Sums of squares for a spin-½ chain with XXZ, ZZZ and YY terms

Each site n ∈ ℤ has a spin ½, with Pauli matrices Xₙ, Yₙ, Zₙ, and

H = Σₙ [XₙXₙ₊₁Zₙ₊₂ − ZₙZₙ₊₁Zₙ₊₂ − 0.5 YₙYₙ₊₁].

Bound the ground-state energy per site, e, by writing H as a constant plus squares.

Bounds are rounded outwards (lower ones down, upper ones up). Gaps come from the printed numbers, unless stated otherwise.

Term by term, e ≥ −2.5. Anticommuting terms do better, with a term shared among its translates where that helps: (−Z₁Z₂Z₃ − 0.5Y₃Y₄)² = 1.25 and ((1/3)X₁X₂Z₃ + (1/3)X₂X₃Z₄ + (1/3)X₃X₄Z₅)² = 1/3, so e ≥ −√1.25 − √(1/3) ≥ −1.696.

A square A†A has a nonnegative mean, and a Pauli string's lies in [−1, 1]. Write ≃ for equality once summed over translates.
A = 11 − 6Y₁Y₂ + 2Y₂Y₃ + 2X₁X₂Z₃ + 3X₂X₃Z₄ − 8Z₂Z₃Z₄ has A†A = 238 − 132Y₁Y₂ + 92Y₂Y₃ − 24Y₁Y₃ + 44X₁X₂Z₃ + 8X₁Z₂X₃ + 24Z₁Z₂Z₃ + 98X₂X₃Z₄ − 188Z₂Z₃Z₄ ≃ 238 − 40Y₁Y₂ − 24Y₁Y₃ + 142X₁X₂Z₃ + 8X₁Z₂X₃ − 164Z₁Z₂Z₃.
B = 12 − 2Y₂Y₃ − 7Y₃Y₄ + 5Y₂Y₄ + 6X₁X₂Z₃ + 4X₂X₃Z₄ − 3Z₂Z₃Z₄ has B†B = 283 − 94Y₂Y₃ − 188Y₃Y₄ + 148Y₂Y₄ + 144X₁X₂Z₃ − 24X₁Z₂X₃ + 84X₂X₃Z₄ − 26X₂Z₃X₄ − 2Z₂X₃X₄ − 56Z₂Z₃Z₄ ≃ 283 − 282Y₁Y₂ + 148Y₁Y₃ + 228X₁X₂Z₃ − 50X₁Z₂X₃ − 2Z₁X₂X₃ − 56Z₁Z₂Z₃.
The summand of H is then ≃ 0.00559 A†A + 0.00091 B†B − 1.58795 − 0.01978 Y₁Y₂ − 0.00052 Y₁Y₃ − 0.00126 X₁X₂Z₃ + 0.00078 X₁Z₂X₃ + 0.00182 Z₁X₂X₃ − 0.03228 Z₁Z₂Z₃, so e ≥ −1.64439, after subtracting the sizes of the leftover strings.

Matrix-product states of bond dimension χ give e ≤ −1.392 (χ = 2), −1.420 (χ = 4), −1.430 (χ = 8) and −1.431 (χ = 16 to 32). From its unrounded means, the best has ⟨A†A⟩ = 27.6 and ⟨B†B⟩ = 41. With their weights these contribute 0.154 + 0.037 = 0.191 to its excess of about 0.213 over −1.64439, and the leftover strings the rest. The best product state found has −1.000, which puts the correlation energy at about 0.431. Gaps to −1.431 below are fractions of that.

A semidefinite program finds the best squares built from all strings, of limited length, in a window of sites, with leftover terms of H bounded by their size:

most factors | most sites spanned | window | strings | e ≥ | gap | time
1 | 1 | 4 | 13 | −2.5 | 248% | 0.02 s
1 | 1 | 12 | 37 | −2.5 | 248% | 0.02 s
2 | 2 | 4 | 40 | −1.724 | 68% | 0.03 s
2 | 2 | 10 | 112 | −1.629 | 46% | 0.05 s
2 | 3 | 6 | 100 | −1.615 | 43% | 0.04 s
3 | 3 | 4 | 112 | −1.614 | 42% | 0.04 s
3 | 3 | 6 | 208 | −1.614 | 42% | 0.09 s
2 | 3 | 10 | 184 | −1.557 | 29% | 0.09 s
3 | 3 | 8 | 304 | −1.532 | 23% | 0.2 s
3 | 3 | 12 | 496 | −1.512 | 19% | 1 s
3 | 4 | 6 | 397 | −1.614 | 42% | 0.3 s
4 | 4 | 6 | 640 | −1.614 | 42% | 0.8 s
4 | 4 | 8 | 1024 | −1.504 | 17% | 10 s

So −1.504 ≤ e ≤ −1.431. The lower bound comes from the row (4, 4, 8), by a separate certificate that is not printed. The row (3, 3, 8) falls from −1.532 to −1.535 when the squares may not use ZₙZₙ₊₁ anywhere, −1.535 without Zₙ and −1.534 without Xₙ. Dropping XₙZₙ₊₁, Yₙ, XₙYₙ₊₁, YₙZₙ₊₁ or ZₙXₙ₊₁ alone widens its unrounded gap by under 2%. Other strings, which it uses no more than these, were not tested.

uncertified mean | best row's optimum | trial state
XₙXₙ₊₁Zₙ₊₂ | −0.483 | −0.440
ZₙZₙ₊₁Zₙ₊₂ | 0.742 | 0.742
YₙYₙ₊₁ | 0.556 | 0.498
YₙYₙ₊₂ | 0.251 | 0.198
XₙZₙ₊₁Xₙ₊₂ | −0.251 | −0.197
ZₙXₙ₊₁Xₙ₊₂ | −0.483 | −0.434